A ground-state bootstrap for a spin-½ chain with XXZ and XZ terms

Each site n ∈ ℤ has a spin ½, with Pauli matrices Xₙ, Yₙ, Zₙ, and

H = Σₙ [−XₙXₙ₊₁Zₙ₊₂ − XₙZₙ₊₁].

Without a trial state, bound ⟨XₙZₙ₊₁⟩ and the energy per site, e, in every translation-invariant ground state.

Bounds are rounded outwards (lower ones down, upper ones up). Widths and percentages come from the printed bounds.

A ground state is stationary and no local operator A can lower its energy, so ⟨[H, A]⟩ = 0 and ⟨A†[H, A]⟩ ≥ 0. Here

[H, Xₙ] = 2i(−Xₙ₋₁Yₙ − Xₙ₋₂Xₙ₋₁Yₙ),
[H, Yₙ] = 2i(Xₙ₋₁Xₙ − ZₙZₙ₊₁ + Xₙ₋₂Xₙ₋₁Xₙ − Xₙ₋₁ZₙZₙ₊₁ − ZₙXₙ₊₁Zₙ₊₂),
[H, Zₙ] = 2i(YₙZₙ₊₁ + Xₙ₋₁YₙZₙ₊₁ + YₙXₙ₊₁Zₙ₊₂).

A semidefinite program over locally translation-invariant density matrices on four spins gives only ⟨XₙZₙ₊₁⟩ ≥ −0.708. Each line adds one equation, or the real part of one inequality, rescaled and with its strings translated to the origin. It was picked for its gain and brevity, from up to 12 violated ones tried at that step. Its value at the previous optimum and the program's new bound follow. Any last steps that gained almost nothing are left out.
- A = Y₁ + 2iZ₁Z₂: ⟨4X₁ − 10X₁Z₂ − 11X₁X₂Z₃⟩ ≤ −4 (was 7.07), and now ⟨XₙZₙ₊₁⟩ ≥ −0.482.
- A = X₁Y₂: ⟨X₁ − Z₁Z₂ + X₁X₃ − X₁Y₂Y₃ − X₁Z₂Z₃ − X₁X₂Y₃Y₄ − X₁Z₂X₃Z₄⟩ = 0 (was −0.37), and now ⟨XₙZₙ₊₁⟩ ≥ −0.448.
- A = Z₁ − iY₁Z₂ + Z₁Z₂: ⟨2Z₁ − 2X₁X₂ − 6X₁Z₂ + 2X₁Z₃ − 5X₁X₂Z₃ + 2X₁X₂X₃Z₄⟩ ≤ −2 (was −1.54), and now ⟨XₙZₙ₊₁⟩ ≥ −0.435.
- A = 3X₂ + iX₁Y₂: ⟨6X₁ − 12X₁Z₂ − 13X₁X₂Z₃⟩ ≤ −6 (was −5.54), and now ⟨XₙZₙ₊₁⟩ ≥ −0.426.

Starting afresh from ⟨XₙZₙ₊₁⟩ ≤ 0.708:
- A = Y₁X₂ + 2iZ₁X₂: ⟨X₁Z₂ − 2X₁X₂Z₃⟩ ≤ 0 (was 0.71), and now ⟨XₙZₙ₊₁⟩ ≤ 0.642.
- A = X₁Y₂: ⟨X₁ − Z₁Z₂ + X₁X₃ − X₁Y₂Y₃ − X₁Z₂Z₃ − X₁X₂Y₃Y₄ − X₁Z₂X₃Z₄⟩ = 0 (was −0.39), and now ⟨XₙZₙ₊₁⟩ ≤ 0.635.
- A = Y₁X₂: ⟨Z₁Z₃ − X₁X₂X₃ − X₁X₂X₃X₄⟩ = 0 (was 0.08), and now ⟨XₙZₙ₊₁⟩ ≤ 0.632.

Starting afresh from e ≤ 1.050:
- A = X₂ + iY₂ + 2iX₁Y₂: ⟨6X₁ − 4Z₁ + 2X₁X₂ − 19X₁Z₂ − 4X₁Z₃ − 24X₁X₂Z₃ − 4X₁X₂X₃Z₄⟩ ≤ −4 (was 30.26), and now e ≤ 0.130.
- A = Z₁ − 2iY₁Z₂ + 2Z₁Z₂: ⟨8Z₁ − 4X₁X₂ − 21X₁Z₂ + 8X₁Z₃ − 14X₁X₂Z₃ + 8X₁X₂X₃Z₄⟩ ≤ −4 (was 14.61), and now e ≤ 0.005.

The state may be averaged over complex conjugation and over the Pauli strings that commute with H, which settles many equations. With the remaining ones that fit the window (for single strings A within it), and the inequalities of all A on k adjacent spins, the bounds are as follows. Widths are those of e, relative to the estimate |e| ≈ 1.01626 from the trial state below.

spins | k | equations | ⟨XₙZₙ₊₁⟩ | e | width / |e| | time
3 | 1 | 1 | −0.582 to 0.708 | −1.334 to 0.001 | 131% | 0.07 s
4 | 2 | 8 | −0.340 to 0.626 | −1.041 to 0.001 | 103% | 0.1 s
5 | 3 | 36 | 0.497 to 0.595 | −1.0268 to −0.920 | 11% | 2 s
6 | 3 | 153 | 0.503 to 0.576 | −1.026 to −0.930 | 9.4% | 33 s

A matrix-product state of bond dimension 32 has ⟨XₙZₙ₊₁⟩ = 0.5692 and proves e ≤ −1.01626. On five spins:

conditions | ⟨XₙZₙ₊₁⟩
equations only | −0.603 to 0.603
equations, k = 1 | −0.403 to 0.603
equations, k = 2 | −0.247 to 0.602
equations, k = 3 | 0.497 to 0.595
e ≤ −1.01626 only | 0.510 to 0.608
equations, k = 3, e ≤ −1.01626 | 0.532 to 0.594

On five spins positivity alone gives e ≥ −1.0308, and commutators raise that to −1.0268, closing about 28% of its gap to −1.01626. Without a trial state, the best bounds are 0.503 ≤ ⟨XₙZₙ₊₁⟩ ≤ 0.576 and −1.026 ≤ e ≤ −0.930. They come from the first table's row for six spins. The programs' certificates are not printed.